Inner projections for two electrons on a 4-sphere

Two electrons on the surface of a 4-sphere in ℝ⁵ have H = −½(∇₁² + ∇₂²) + V, with V = 20/r along the chord r, for unit radius. For a radius of 20 bohr the energy is E/400 hartree. E is the second level of symmetry ¹Fᵉ, whose states are functions of r times (ζ₁z₂ − ζ₂z₁)(ζ₁² − ζ₂²), with ζ = x + iy.

Bounds are rounded outwards (lower ones down, upper ones up). Gaps come from the printed numbers.

Write the state as f(r) times the free state with orbital momenta 1 and 3. On f, H = 11 + K + V, and means ⟨…⟩ have the weight r⁷(4 − r²)³ on [0, 2]. Here Krᵏ = ¼k(k + 14) rᵏ − k(k + 6) rᵏ⁻², so Kr = −7/r + (15/4)r and Kr² = −16 + 8r². Its levels are 0, 8, 18, 30, 44, … ⟨Krᵏ⟩ = 0 and ⟨r⟩ = 1792/1287 give ⟨r⁻¹⟩ = 320/429, ⟨r²⟩ = 2, ⟨r³⟩ = 7168/2431, ⟨r⁴⟩ = 40/9 and ⟨r⁵⟩ = 28672/4199.

Schwarz's inequality gives V ≥ |g⟩⟨g|/⟨g²/V⟩ for any g. Choosing g = (K − ε)f makes this weaker repulsion solvable: it lifts as many of K's levels above ε as the quadratic form G = ⟨fg⟩ + ⟨g²/V⟩ has negative directions. Try f = 1 − (1/2)r², with Kf = 8 − 4r² and 1/V = r/20:
⟨f²⟩ = ⟨1 − r² + (1/4)r⁴⟩ = 1 − 2 + 10/9 = 1/9
⟨rf²⟩ = ⟨r − r³ + (1/4)r⁵⟩ = 1792/1287 − 7168/2431 + 7168/4199 = 62720/415701.
So G = (3136/415701)(ε − 8)² − (1/9)(ε − 8), negative from 8.000 to 22.729. K's next level is 18, so this proves only E − 11 ≥ 18.

At ε = 23.25, two of three levels must be lifted:
f = 1 − 1.396r + 0.4753r²
g = 9.772/r − 30.8548 + 27.222r − 7.248325r²
⟨fg⟩ ≈ −0.01859
⟨g²/V⟩ ≈ 0.01270;
f = 1 − 1.958r + 0.8506r²
g = 13.706/r − 36.8596 + 38.181r − 12.97165r²
⟨fg⟩ ≈ −0.141230
⟨g²/V⟩ ≈ 0.141162.
G ≈ [[−0.00589, −3.64×10⁻⁶], [−3.64×10⁻⁶, −0.000068]] is negative definite, so E − 11 ≥ 23.25. Bazley's projection on 2, 3, 4, 8 and 16 of K's eigenfunctions gives 18.000, 23.49642, 23.49643, 23.496776 and 23.49679915.

Building f from the first n of 1, r, r², …, with Rayleigh–Ritz in the same, encloses E − 11. Gaps are relative to V's shift of this level, about 15.5.
n | lower | upper | gap | time
3 | 23.25 | 23.72 | 3.0% | 20 ms
4 | 23.4931 | 23.5011 | 0.052% | 20 ms
6 | 23.49679967555 | 23.49679967569 | 9.0×10⁻¹⁰% | 20 ms
So 34.49679967555 ≤ E ≤ 34.49679967569.